A strict-correlation bound on the ground state of three electrons hopping on 9 sites in a row

A finite lattice model has three spin-polarized electrons, at most one per site. The sites are at A 0, B 1, C 2, D 3, E 4, F 5, G 6, H 7, J 8. The Coulomb pair energy 60/r is rounded to w = 60, 30, 20, 15, 12, 10, 9, 8 at distances r = 1, 2, 3, 4, 5, 6, 7, 8. With n_i counting the particles on site i, the Hamiltonian is Ĥ = T + W, where W is the total repulsion and T hops with amplitude −t = −5 along the bonds AB, BC, CD, DE, EF, FG, GH, HJ. E₀ is its lowest eigenvalue.

Bounds are rounded outwards (lower ones down, upper ones up). Gaps come from the printed numbers.

The pair energies are
   B  C  D  E  F  G  H  J
A 60 30 20 15 12 10  9  8
B    60 30 20 15 12 10  9
C       60 30 20 15 12 10
D          60 30 20 15 12
E             60 30 20 15
F                60 30 20
G                   60 30
H                      60

Upper bounds. Without hopping, the best configuration (list of occupied sites) is AEJ, with repulsion 15 + 8 + 15 = 38, so E₀ ≤ 38. A trial vector from diagonalizing 84 states gives E₀ ≤ 25.17, with ⟨n⟩ = A 0.72, B 0.26, C 0.04, D 0.22, E 0.51, F 0.22, G 0.04, H 0.26, J 0.72 (rounding makes them total 2.99). Gaps are relative to the 12.83 that hopping gains.

Lower bounds. For any potential u, Ĥ = (T + Σ u_i n_i) + (W − Σ u_i n_i). The first part describes free fermions, and is at least the sum of its lowest filled levels, which are rounded down here. The second is classical, and is at least its minimum over the 84 configurations.
1. Take u = 0. The filled levels sum to −9.52 − 8.10 − 5.88 = −23.50. The classical minimum is 38, at AEJ. So E₀ ≥ 14.50 (gap 83%).
2. Take the mean field of the trial occupations, Σ_{j≠i} w_ij ⟨n_j⟩, rounded and shifted: u = (0, 35, 41, 35, 21, 35, 41, 35, 0). The filled levels sum to −0.72 − 0.72 + 17.87 = 16.43. The classical minimum is 55 − 105 = −50, at BDH (tied with BFH). So E₀ ≥ −33.57 (gap 458%).
3. Maximize over u, which is Kohn–Sham theory with the strictly correlated functional, and round: u = (0, 6, 11.5, 6, 6, 6, 11.5, 6, 0). The filled levels sum to −3.61 − 3.40 − 1.82 = −8.83. The classical minimum is 55 − 23 = 32, at ACG (tied with ADH, AEH, AEJ, BEH, BEJ, BFJ and CGJ). So E₀ ≥ 23.17 (gap 16%).

Before u is rounded, mixtures of the free ground states and of the classical minima share one density, A 0.67, B 0.29, C 0.08, D 0.26, E 0.39, F 0.26, G 0.08, H 0.29, J 0.67 (uncertified; rounding makes them total 2.99). The determinant of the filled levels is itself a trial state, with energy at most 27.0. The gap of 2.00 has two sources: the trial vector lies 0.69 above step 3's sum of levels and 1.31 above its classical minimum. Eight of the vector's likeliest configurations are
configuration | repulsion W | Σu | W − Σu above its minimum | probability
AEJ | 15 + 8 + 15 = 38 | 6 | 0 | 0.263
ADJ | 20 + 8 + 12 = 40 | 6 | 2 | 0.118
AFJ | 12 + 8 + 20 = 40 | 6 | 2 | 0.118
AEH | 15 + 9 + 20 = 44 | 12 | 0 | 0.099
BEJ | 20 + 9 + 15 = 44 | 12 | 0 | 0.099
ADH | 20 + 9 + 15 = 44 | 12 | 0 | 0.061
BFJ | 15 + 9 + 20 = 44 | 12 | 0 | 0.061
BEH | 20 + 10 + 20 = 50 | 18 | 0 | 0.036

Changing the hopping, with u optimized anew and each gap relative to that hopping's gain:
t | E₀ ≥, with u = 0 | E₀ ≥, best u | E₀ ≤ | gap
1 | 33.3 | 36.759 | 36.924 | 15%
3 | 23.9 | 30.69 | 31.84 | 19%
5 | 14.5 | 23.17 | 25.17 | 16%
10 | −9.0 | 1.95 | 5.73 | 12%
30 | −102.9 | −90.27 | −82.42 | 6.5%
100 | −431.6 | −417.65 | −407.43 | 2.3%